Bosons at fillings 1, 3 and 6 of the lowest Landau level, with softened Coulomb repulsion and a contact force

Spinless bosons on the infinite plane are confined to the lowest Landau level, with ν particles per flux quantum. Lengths are in magnetic lengths. The Coulomb law is softened over a length 3. The pair potential is v(r) = 2 × 1/√(r² + 9), with transform v̂(k) = 2 × 2π exp(−3k)/k. A contact force adds the pseudopotential V₀ = 1. We bound ε, the least interaction energy per particle less the uniform mean field, in this projected model.

Bounds are rounded outwards: lower ones and their terms down, and upper ones (the trial states' energies) up. Gaps and percentages come from the printed numbers.

The guiding centres Rⱼ have a structure factor s = ⟨|Σⱼ exp(ik·Rⱼ)|²⟩/N ≥ 0, averaged over angles and without the mean density's peak. Write x = k² and [f] = ∫s f exp(−x/2) dx. A particle has on average aₘ = 2ν − 2(−1)ᵐ + [Lₘ] ≥ 0 partners of relative angular momentum m, with Laguerre's Lₘ(x). The statistics make aₘ = 0 for odd m. With U = 1 + v̂/(4π), ε = ε₀ + [U]/2, where ε₀ = −½∫U exp(−x/2) dx = −1.305, rounded down. Since s ≥ 0, any W ≤ U has [W] ≤ [U]. A certificate is a W whose moment the constraints bound from below. Interval arithmetic proves each inequality for all x > 0.

ν = 1.
W = −0.17L₁ + 0.02L₃ = −0.15 + 0.11x + 0.06x²/2 − 0.02x³/6 ≤ U

x | 0.5 | 1 | 2 | 4 | 7.4 | 10 | 15
U | 1.170 | 1.050 | 1.010 | 1.001 | 1.000 | 1.000 | 1.000
W | −0.088 | −0.013 | 0.163 | 0.557 | 0.956 | 0.617 | −3.000

So [W] = 0.3 + 0.3ν, and ε ≥ −1.305 + 0.300 = −1.005.

ν = 3.
W = −0.178L₁ + 0.023L₃ = −0.155 + 0.109x + 0.069x²/2 − 0.023x³/6 ≤ U

x | 0.5 | 1 | 2 | 4 | 7.4 | 10 | 15
U | 1.170 | 1.050 | 1.010 | 1.001 | 1.000 | 1.000 | 1.000
W | −0.092 | −0.015 | 0.170 | 0.588 | 0.987 | 0.552 | −3.695

So [W] = 0.31 + 0.31ν, and ε ≥ −1.305 + 0.620 = −0.685.

ν = 6. Use the same certificate.

So [W] = 0.31 + 0.31ν, and ε ≥ −1.305 + 1.085 = −0.220.

From above, a condensate with one vortex in each cell of area 2π has ε = νΣU(G²) exp(−G²/2), over nonzero reciprocal vectors. The triangular lattice's first shells, of six each, have G² = 4π/√3 times 1, 3 and 4, where U = 1.000, 1.000 and 1.000. The table sums all shells, unrounded.

State | ν = 1 | ν = 3 | ν = 6
triangular vortex lattice | 0.16 | 0.48 | 0.96
square vortex lattice | 0.19 | 0.55 | 1.09

Optimized lower bounds follow, first from the pair constraints up to a given m, and last with one group of them left out.

Constraints | ν = 1 | ν = 3 | ν = 6 | Time
s ≥ 0 alone | −1.31 | −1.31 | −1.31 | –
m ≤ 1 | −1.31 | −1.31 | −1.31 | 0.02 s
m ≤ 3 | −1.00 | −0.68 | −0.21 | 0.04 s
m ≤ 5 | −0.96 | −0.65 | −0.17 | 0.05 s
m ≤ 7 | −0.96 | −0.65 | −0.17 | 0.07 s
m ≤ 11 | −0.95 | −0.64 | −0.16 | 0.07 s
m ≤ 15 | −0.95 | −0.64 | −0.16 | 0.1 s
m ≤ 19 | −0.95 | −0.64 | −0.16 | 0.1 s
m ≤ 19 without the statistics' zeros | −1.31 | −1.31 | −1.31 | –
m ≤ 19 without aₘ ≥ 0 | −0.99 | −0.67 | −0.19 | –

With gaps relative to |ε₀|:
At ν = 1, −0.95 ≤ ε ≤ 0.16 (85%).
At ν = 3, −0.64 ≤ ε ≤ 0.48 (86%).
At ν = 6, −0.16 ≤ ε ≤ 0.96 (86%).

The first amplitudes at the relaxations' optima are uncertified, and 0 means under 0.0005.

m | 0 | 2 | 4 | 6
pseudopotential Vₘ | 1.57 | 0.453 | 0.384 | 0.339
ν = 1: aₘ with pair constraints | 0.72 | 7.38 | 0 | 4.36
in the best trial state | 2.32 | 6.13 | 0 | 8.57
ν = 3: aₘ with pair constraints | 5.35 | 19.71 | 0 | 20.59
in the best trial state | 6.96 | 18.39 | 0 | 25.71
ν = 6: aₘ with pair constraints | 12.30 | 38.12 | 0 | 46.07
in the best trial state | 13.92 | 36.79 | 0 | 51.43